Barta's bound for the XY model on a polyhedron of 12 triangles and 8 quadrilaterals

For 16 spins 1/2, H = Σ (−SᵢˣSⱼˣ − SᵢʸSⱼʸ) over 34 bonds: the path 1–2–…–16, 1–5, 1–8, 2–5, 2–8, 3–9, 3–14, 4–10, 4–12, 5–7, 5–8, 6–8, 7–10, 9–15, 11–13, 11–14, 11–15, 11–16, 12–14, 14–16. Bound the lowest energy E with total Sᶻ = 0, and the step from E to the lowest energy with Sᶻ = 1.

Bounds are rounded outwards (lower ones down, upper ones up) unless marked “about”, and the stars' minima are rounded down. Errors and the step's range come from the printed bounds.

Every exchange element is −1/2, though the graph has odd loops, so E ≥ min Hψ/ψ for any ψ > 0 on the 12,870 configurations with 8 spins down. If a counts antiparallel bonds, ψ = 1 has Hψ/ψ = −0.5a. As a is at most 28 and averages 34×2×8×8/(16×15) = 272/15, −14 ≤ E ≤ −9.066.

Take ψ = tᵃ with t = 1.1. Exchanging an antiparallel bond's spins adds −½t^(the change in a) to the diagonal energy. The worst configuration at 12 of the 21 values of a:
a | configurations | down spins of the worst | Hψ/ψ
28 | 2 | {1,2,4,6,7,9,11,14} | −½(8t⁻³ + 12t⁻⁴ + 8t⁻⁶) ≥ −9.362
25 | 48 | {2,4,7,8,9,11,13,14} | −½(2t + 1 + 5t⁻¹ + 5t⁻² + 9t⁻⁴ + 3t⁻⁶) ≥ −9.860
23 | 200 | {2,3,5,6,10,11,12,15} | −½(t² + 4t + 2 + 4t⁻¹ + 8t⁻² + 4t⁻⁴) ≥ −10.295
21 | 1200 | {2,3,6,8,10,11,12,14} | −½(3t² + 4t + 4 + 5t⁻¹ + 5t⁻²) ≥ −10.354
20 | 1814 | {2,4,5,6,10,11,13,15} | −½(4t² + 4t + 8 + 4t⁻¹) ≥ −10.439
19 | 2128 | {2,4,5,6,10,11,12,15} | −½(t⁴ + 4t² + 5t + 6 + 3t⁻¹) ≥ −10.266
17 | 1600 | {1,6,8…13} | −½(t⁴ + 2t³ + 8t² + 3t + 2 + t⁻¹) ≥ −10.008
15 | 848 | {1,4,5,6,10,11,12,13} | −½(t⁶ + 3t⁴ + 2t³ + 3t² + 3t + 2 + t⁻¹) ≥ −9.333
13 | 200 | {1,2,3,4,8,9,10,12} | −½(2t⁶ + t⁴ + t³ + 6t² + 2t + 1) ≥ −8.400
11 | 72 | {1…5,8,9,12} | −½(t⁶ + 5t⁴ + 2t³ + 2t² + t) ≥ −7.638
9 | 40 | {1…5,8,9,10} | −½(t⁸ + 3t⁶ + 2t³ + 2t² + 1) ≥ −6.771
6 | 8 | {1…8} | −½(2t⁶ + 2t⁴ + 2t²) ≥ −4.446
The other values of a give at least −10.402, so E ≥ −10.439. Raising t worsens the row a = 20, and lowering it a = 21. Numerically, those values of a hold 20% and 17% of the true state's weight.

For comparison, a star of d bonds with Sᶻ = m has its lowest level at −Δ/4 − ½√((d+1)²/4 + (Δ² − 1)m²) if |m| ≤ (d − 1)/2, where Δ = 0 is the zz coupling. Its polarized states, at Δd/4, lie higher. H is half the sum of the stars of 3, 4 and 6 bonds around every site, with the minima −4/4, −½√(2.5² − 1×0.5²) and −½√(3.5² − 1×0.5²), so E ≥ ½(−4×1 − 8×1.225 − 4×1.733) = −10.366.

The eigenvector certifies −9.60294 ≤ E ≤ −9.60293. Barta's and Rayleigh's bounds, each optimized, with parameters counted after symmetry and errors relative to that upper end:
  tᵃ (1 parameter): −10.420 (8.5%) and −9.491 (1.2%)
  a factor per bond (7 parameters): −10.119 (5.4%) and −9.540 (0.66%)
  + pairs at distance 2 (17 parameters, 0.2 s): −9.812 (2.2%) and −9.5997 (0.034%)
  + all pairs (22 parameters, 0.2 s): −9.786 (1.9%) and −9.6000 (0.031%)
Rayleigh's best t is about 1.140, and at its unrounded value Barta's bound is about −10.8.

With 7 spins down, such functions give [−9.619, −9.4511]. So by them alone the step lies between −9.619 + 9.6 = −0.019 and −9.4511 + 9.786 = 0.3349, which doesn't even show its sign. That sector's eigenvector certifies [−9.45311, −9.45310], and the two eigenvectors narrow the difference to [0.14982, 0.14984].